Boundary terms in a cluster bound for the Hubbard model on a chain with four-rings and four sites per cell at n = 1

Spin-½ electrons move on an infinite one-dimensional lattice with sites A, B, C and D in each cell. Each cell's bonds, with the far end's cell offset in brackets, are of two types:
  α: A–C, B–D, A–C(1), B–D(1)
  β: C–D, C–D(1)
Coordination numbers are 2 for A and B, and 4 for C and D.

  H = −Σ_bonds t T_ij + Σ_sites (U/2) q_i²,

with T_ij = Σ_σ (c†_iσ c_jσ + h.c.) and q_i = n_i − 1. Here t = 1 and U = 1. There is n = 1 electron per site, and e is the ground-state energy per site.

Take the cluster A0 B0 C0 D0 D1, with sites numbered 1 to 5 in that order. Sites are named by position, so B1 is site B of cell 1. Which equalities between the means of equivalent operators raise its lower bound on e most, starting from equal weights?

Bounds are rounded outwards (lower ones down, upper ones up). Gaps and percentages come from the printed numbers.

Averaging a ground state over the lattice's symmetries keeps its energy and gives equivalent terms equal means. The equivalent sites are A ~ B and C ~ D. So if a cluster operator h has the same total coefficient, for each type of term, as one cell of H, then 4e = ⟨h⟩, which is at least the lowest level λ of h over all sectors of particle number and Sᶻ. Particle–hole symmetry makes a chemical potential unnecessary. A cluster's means refer to the lowest state of h, or to a mixture if there are several. The cluster has the bonds α 13 24 25, β 34 35. Equal weights give
  h = −(4/3)(T_13 + T_24 + T_25) − (T_34 + T_35) + 0.5(q_1² + q_2²) + (1/3)(q_3² + q_4² + q_5²),
and e ≥ −1.5423. The largest sector has 100 states. Some of the means that should agree are (uncertified)
  q_1² 0.423, q_2² 0.449;
  q_3² 0.444, q_4² 0.338, q_5² 0.338;
  T_13 1.810, T_24 1.286, T_25 1.286.

Upper bounds come from trial states. Uncorrelated sites, filled at random so as to minimize just the on-site terms, have energy 0. A Hartree–Fock state (local spins up to 0.04, hardly any net spin) gives e ≤ −1.1735. Matrix-product states of bond dimension 16, 40 and 100 give e ≤ −1.1212, −1.1576 and −1.1786. A gap is the distance from a lower bound to −1.1786, relative to the energy 1.1786 gained over the uncorrelated sites.

If operators F and G are equivalent in the lattice, a multiple of F − G may be added to h, and the best one forces ⟨F⟩ = ⟨G⟩. We write S_i for the spin at i, X_ij = Σ_σ (c†_iσ c_jσ + h.c.)(n_i,−σ − ½), Y_ij = Σ_σ (c†_iσ c_jσ + h.c.)(n_i,−σ − n_j,−σ)², S_ij = ½ c†_i σ c_j + h.c. (σ being the Pauli matrices) and R_kij = c†_k↑ c†_k↓ (c_i↓ c_j↑ + c_j↓ c_i↑) + h.c. For the five types of operator whose means disagree most, among simple ones on up to three orbitals, imposing just the most violated relation gives
  Y_13 − Y_25, with mean 0.716: e ≥ −1.4971;
  T_13 − T_25, with mean 0.524: e ≥ −1.4978;
  q_2² T_13 − q_1² T_25, with mean 0.273: e ≥ −1.5250;
  S_2·S_5 − S_1·S_3, with mean 0.176: e ≥ −1.5168;
  q_2 q_4 − q_1 q_3, with mean 0.166: e ≥ −1.5230.
Each step below makes such trials and keeps the best, reoptimizing all coefficients. An arrow is a translation, and ~ another symmetry.
step | F | G | their sites | ⟨F⟩, ⟨G⟩ before | both after | lower bound | its rise as a share of the starting gap
1 | Y_13 | Y_25 | A0 C0 ~ B0 D1 | 1.666, 0.950 | 1.452 | −1.4971 | 12%
2 | T_13 | T_24 | A0 C0 ~ B0 D0 | 1.675, 0.770 | 1.293 | −1.4058 | 25%
3 | q_2² T_13 | q_1² T_25 | B0 A0 C0 ~ A0 B0 D1 | 0.593, 0.341 | 0.570 | −1.3947 | 3.1%
4 | T_13 | T_25 | A0 C0 ~ B0 D1 | 1.328, 1.142 | 1.244 | −1.3858 | 2.4%
5 | X_32 | X_51 | C0 B0 ~ D1 A0 | 0.147, 0.012 | 0.074 | −1.3788 | 1.9%
6 | q_2² | q_1² | B0 ~ A0 | 0.429, 0.347 | 0.428 | −1.3744 | 1.2%
7 | S_2·S_3 | S_1·S_5 | B0 C0 ~ A0 D1 | 0.037, −0.069 | 0.035 | −1.3730 | 0.4%
8 | S_5·S_23 | S_3·S_15 | D1 B0 C0 ~ C0 A0 D1 | 0.0002, −0.065 | −0.012 | −1.3725 | 0.1%
9 | q_3² q_5² | q_3² q_4² | C0 D1 ~ C0 D0 | 0.164, 0.132 | 0.144 | −1.3713 | 0.3%
10 | q_5² T_34 | q_4² T_35 | D1 C0 D0 ~ D0 C0 D1 | 0.181, 0.133 | 0.157 | −1.3710 | 0.1%
11 | S_2·S_4 | S_1·S_3 | B0 D0 ~ A0 C0 | −0.204, −0.245 | −0.205 | −1.3707 | 0.1%
12 | q_3² T_24 | q_5² T_13 | C0 B0 D0 ~ D1 A0 C0 | 0.436, 0.403 | 0.418 | −1.3702 | 0.1%
13 | R_215 | R_123 | B0 A0 D1 ~ A0 B0 C0 | −0.165, −0.180 | −0.170 | −1.3701 | 0.03%
14 | S_4·S_23 | S_5·S_23 | D0 B0 C0 ~ D1 B0 C0 | −0.051, −0.068 | −0.059 | −1.3699 | 0.1%
15 | T_34 | T_35 | C0 D0 ~ C0 D1 | 0.628, 0.612 | 0.620 | −1.3699 | 0%

Steps 1, 3, 5, 7, 8, 9, 10, 11, 12, 13 and 14 bring in operators that h did not contain. Rounded to three decimals, the final certificate adds to h
  0.011(Y_13 − Y_25) + 0.543(T_13 − T_24) − 0.021(q_2² T_13 − q_1² T_25) + 0.648(T_13 − T_25) + 0.288(X_32 − X_51) + 0.469(q_2² − q_1²) + 0.137(S_2·S_3 − S_1·S_5) + 0.211(S_5·S_23 − S_3·S_15) + 0.356(q_3² q_5² − q_3² q_4²) + 0.058(q_5² T_34 − q_4² T_35) + 0.267(S_2·S_4 − S_1·S_3) + 0.115(q_3² T_24 − q_5² T_13) + 0.091(R_215 − R_123) + 0.125(S_4·S_23 − S_5·S_23) + 0.042(T_34 − T_35).
With 0, 1, 2, … electrons the lowest levels are about 2.00, −1.69, −5.03, −5.32, −5.479, −5.479, −5.479, −5.32, −5.03, −1.69, 2.00. The proved minimum gives e ≥ −5.4794/4 ≥ −1.3699.

Optimizing the weights of H's terms imposes 6 relations and gives −1.3799. Whole families, with P_ij = c†_i↑ c†_i↓ c_j↓ c_j↑ + h.c., add to that:
family | more relations | lower bound | share of that gap closed
+ X_ij | 3 | −1.3731 | 3.4%
+ q_k² T_ij | 8 | −1.3739 | 3.0%
+ S_k·S_ij | 3 | −1.3761 | 1.9%
+ q_k² S_i·S_j | 11 | −1.3767 | 1.6%
+ P_ij | 4 | −1.3773 | 1.3%
+ q_i q_j | 4 | −1.3781 | 0.9%
+ S_i·S_j | 4 | −1.3786 | 0.6%
+ the families on up to two orbitals together | 22 | −1.3711 | 4.4%
+ the families on up to three orbitals together | 50 | −1.3689 | 5.5%
The single families' largest mismatches at the optimized weights are X_32 0.154 against X_51 0.017; q_5² T_12 −0.213 against q_3² T_12 −0.299; S_4·S_23 −0.001 against S_3·S_15 −0.144; q_5² S_1·S_2 −0.017 against q_3² S_1·S_2 −0.038; P_15 −0.003 against P_23 −0.033; q_1 q_5 −0.003 against q_2 q_3 −0.033; S_2·S_4 −0.226 against S_1·S_3 −0.262.
The families q_i² q_j², Y_ij, q_k T_ij and R_kij, with 13 relations in all, gain next to nothing alone and have no row. The last row took 1 s from a warm start, and the 15 chosen relations reach 99.4% of its gain over their starting point.

The gap 0.1903 of the best bound splits among the terms of H by the difference of their uncertified means:
term | coefficient per site | mean in the bound | in the best trial state | part of the gap
q_i² on A and B | 0.25 | 0.4306 | 0.4146 | −0.0040
q_i² on C and D | 0.25 | 0.3623 | 0.4420 | 0.0199
T_ij on α bonds | −1 | 1.2586 | 1.1088 | 0.1498
T_ij on β bonds | −0.5 | 0.6170 | 0.5679 | 0.0246

Result: −1.3689 ≤ e ≤ −1.1786, a gap of 16%. The lower bound comes from adding the families on up to three orbitals together, by a separate certificate that is not shown.